Finite-size gap criteria for a qutrit chain with a matrix-product ground state

On an infinite chain with the states |0⟩, |1⟩, |2⟩, Ω has amplitudes ⋯A(s₁)A(s₂)⋯, where
A(0) = [[1,1], [2,1]]
A(1) = [[1,2], [−2,−1]]
A(2) = [[2,−1], [1,1]]
In H = Σhᵢ, each h projects 2 adjacent sites on the kernel of their density matrix in Ω. Bound the bulk gap Δ.

All bounds are rounded outwards (lower ones down, upper ones up). The percentage width comes from the printed bounds, as does the percentage after “at least”, which is rounded down.

The entries of A(s₁)A(s₂) give the 2-site states that occur in Ω:
(1,1): 3|00⟩ − |01⟩ + 3|02⟩ + 5|10⟩ − 3|11⟩ + 4|12⟩ + 4|21⟩ + 3|22⟩
(1,2): 2|00⟩ + |01⟩ + 3|10⟩ + |12⟩ + |20⟩ + 5|21⟩ − 3|22⟩
(2,1): 4|00⟩ + 5|02⟩ − 4|10⟩ − 5|12⟩ + 3|20⟩ − |21⟩ + 3|22⟩
(2,2): 3|00⟩ + 3|01⟩ − |02⟩ − 3|10⟩ − 3|11⟩ + |12⟩ + 2|20⟩ + |21⟩
They span 4 of 9 dimensions. Products of length 2 span all 2×2 matrices and 3 sites have exactly 4 zero-energy states. So on any longer stretch those differ only by their end indices, and Ω is the infinite chain's only one. The range of h is the orthogonal complement, spanned by these vectors:
2|01⟩ − |02⟩ + |10⟩ + 2|11⟩ + |20⟩ + 2|22⟩
2|00⟩ − 2|02⟩ + 2|10⟩ − 2|11⟩ − 3|12⟩ − 2|20⟩ − |21⟩
3|00⟩ − 2|01⟩ − 2|02⟩ + 2|10⟩ + 2|20⟩ − 3|21⟩ − |22⟩
4|01⟩ + 2|02⟩ + 2|10⟩ − |11⟩ − |12⟩ − 2|20⟩ − 2|21⟩ − |22⟩
5|00⟩ − |01⟩ − |02⟩ + 2|11⟩ + |12⟩ − 3|20⟩ − 2|21⟩ − |22⟩

H² is H plus anticommutators, and only those of overlapping terms can be negative. Projectors obey {h₁,h₂} ≥ −c(h₁ + h₂), where c² is the largest eigenvalue x < 1 of h₁h₂. Its distinct blocks with such an x above 0:
On the 27 states connected to |000⟩ h₁ and h₂ have ranks 15 and 15; x = 0.5793
So c ≤ 0.762: H² ≥ (1 − 2c)H has coefficient −0.524 and fails.

Finite-size criteria. Let εₘ be the least nonzero level of m consecutive terms. Here ε₅ ≥ 0.2060, so for weights wⱼ the translates of (Σwⱼhⱼ)² sum to at least ε₅(Σwⱼ)²H/5, by Cauchy–Schwarz. That sum counts the products of terms n apart with weight qₙ = Σwⱼwⱼ₊ₙ. Compared with q₁H², it lacks only products of commuting terms, which are ≥ 0, and h² = h bounds its excess.
Knabe's flat weights: w = (1, 1, 1, 1, 1), q = (5, 4, 3, 2, 1), so 4H² + H ≥ (5²/5)·0.2060H, and Δ ≥ 0.0075.
Gosset and Mozgunov's j(m + 1 − j): w = (5, 8, 9, 8, 5), q = (259, 224, 154, 80, 25), so 224H² + 35H ≥ (35²/5)·0.2060H, and Δ ≥ 0.0690.

The transfer map E(X) = ΣA(s)XA(s)ᵀ is [[6,1,1,6], [2,2,−3,−2], [2,−3,2,−2], [9,5,5,3]] on X₁₁,X₁₂,X₂₁,X₂₂. From (x − 5)(x − 12)(x² + 4x + 19) = 0 its top eigenvalue is λ = 12, with left eigenvector L = [[137,39], [39,74]] and right R = diag(1, 1). The next in modulus is 5, so the correlation length is 1.14.

One site has density matrix [[878,80,554], [80,743,−222], [554,−222,911]]/2532. A single mode Σₓe^(ikx)(Oₓ − ⟨O⟩)Ω is orthogonal to Ω, so Δ is at most its energy f/S, where f and S are the Fourier sums over all x of ⟨O₀†HOₓ⟩ and of the connected Cₓ = ⟨O₀†Oₓ⟩. Cₓ and S come from unrounded values:
O | ⟨O⟩ | C₀, C₁, C₂ | f | k | S | Δ ≤
|0⟩⟨0| | 0.347 | 0.227, 0.0455, −0.0126 | 0.284 + 0.0772 cos k | π/2 | 0.256 | 1.11
|0⟩⟨1| | 20/633 | 0.292, −0.0191, 0.0372 | 0.2879 − 0.03840 cos k | 0 | 0.3436 | 0.727
|0⟩⟨2| | 0.219 | 0.312, −0.00594, −0.0174 | 0.370 − 0.00124 cos k | π/2 | 0.346 | 1.07
|1⟩⟨0| | 20/633 | 0.346, −0.0191, 0.0372 | 0.3106 + 0.01603 cos k | π | 0.4443 | 0.663
|1⟩⟨1| | 0.293 | 0.207, −0.0236, −0.0161 | 0.2214 − 0.04263 cos k | 2π/3 | 0.2664 | 0.912
|1⟩⟨2| | −37/422 | 0.352, 0.0785, 0.0290 | 0.366 + 0.101 cos k | 0 | 0.601 | 0.778
|2⟩⟨0| | 0.219 | 0.299, −0.00594, −0.0174 | 0.353 − 0.0354 cos k | π/2 | 0.333 | 1.07
|2⟩⟨1| | −37/422 | 0.286, 0.0785, 0.0290 | 0.305 + 0.0404 cos k | 0 | 0.534 | 0.647
|2⟩⟨2| | 0.360 | 0.230, −0.00327, −0.0177 | 0.2660 + 0.01068 cos k | 2π/3 | 0.2653 | 0.983
Optimizing a plane wave of one tensor B that replaces the A's on 1, 2, 3, 4, 5 sites (8, 24, 72, 216, 648 parameters, 1 s) gives Δ ≤ 0.196, 0.1868, 0.1861, 0.1860, 0.1859 at k = 0.

The lower bounds from each length follow. A semidefinite program also finds a γ for which H² − γH splits into positive m-term pieces and positive distant products, so Δ ≥ γ.
m | largest matrix | εₘ ≥ | Knabe | Gosset–Mozgunov | unknowns in the program | γ | seconds
2 | 27 | 0.2389 | none | none | 15 | fails (≈ −0.051) | <0.01
3 | 81 | 0.2126 | none | none | 276 | 0.165 | 0.08
4 | 243 | 0.2016 | none | 1/525 | 3003 | 0.1820 | 9
5 | 729 | 0.2060 | 0.0075 | 0.0690 | – | not run | 0.4

So 0.1820 ≤ Δ ≤ 0.1859, a width of 2.1% of the upper bound. The level ε₅ exceeds Δ by at least 10%.

Multiplying A(2) by t and rebuilding h gives these brackets, from γ on 3 terms and B on 4 sites:
t | correlation length | Δ
1/3 | 1.33 | 0.0146 to 0.0235
1/2 | 0.872 | 0.0590 to 0.0699
1 | 1.14 | 0.165 to 0.186
2 | 1.89 | 0.0254 to 0.0618
3 | 2.92 | 0 to 0.0163
So t = 1 has a larger gap than t = 1/2, despite its longer correlation length.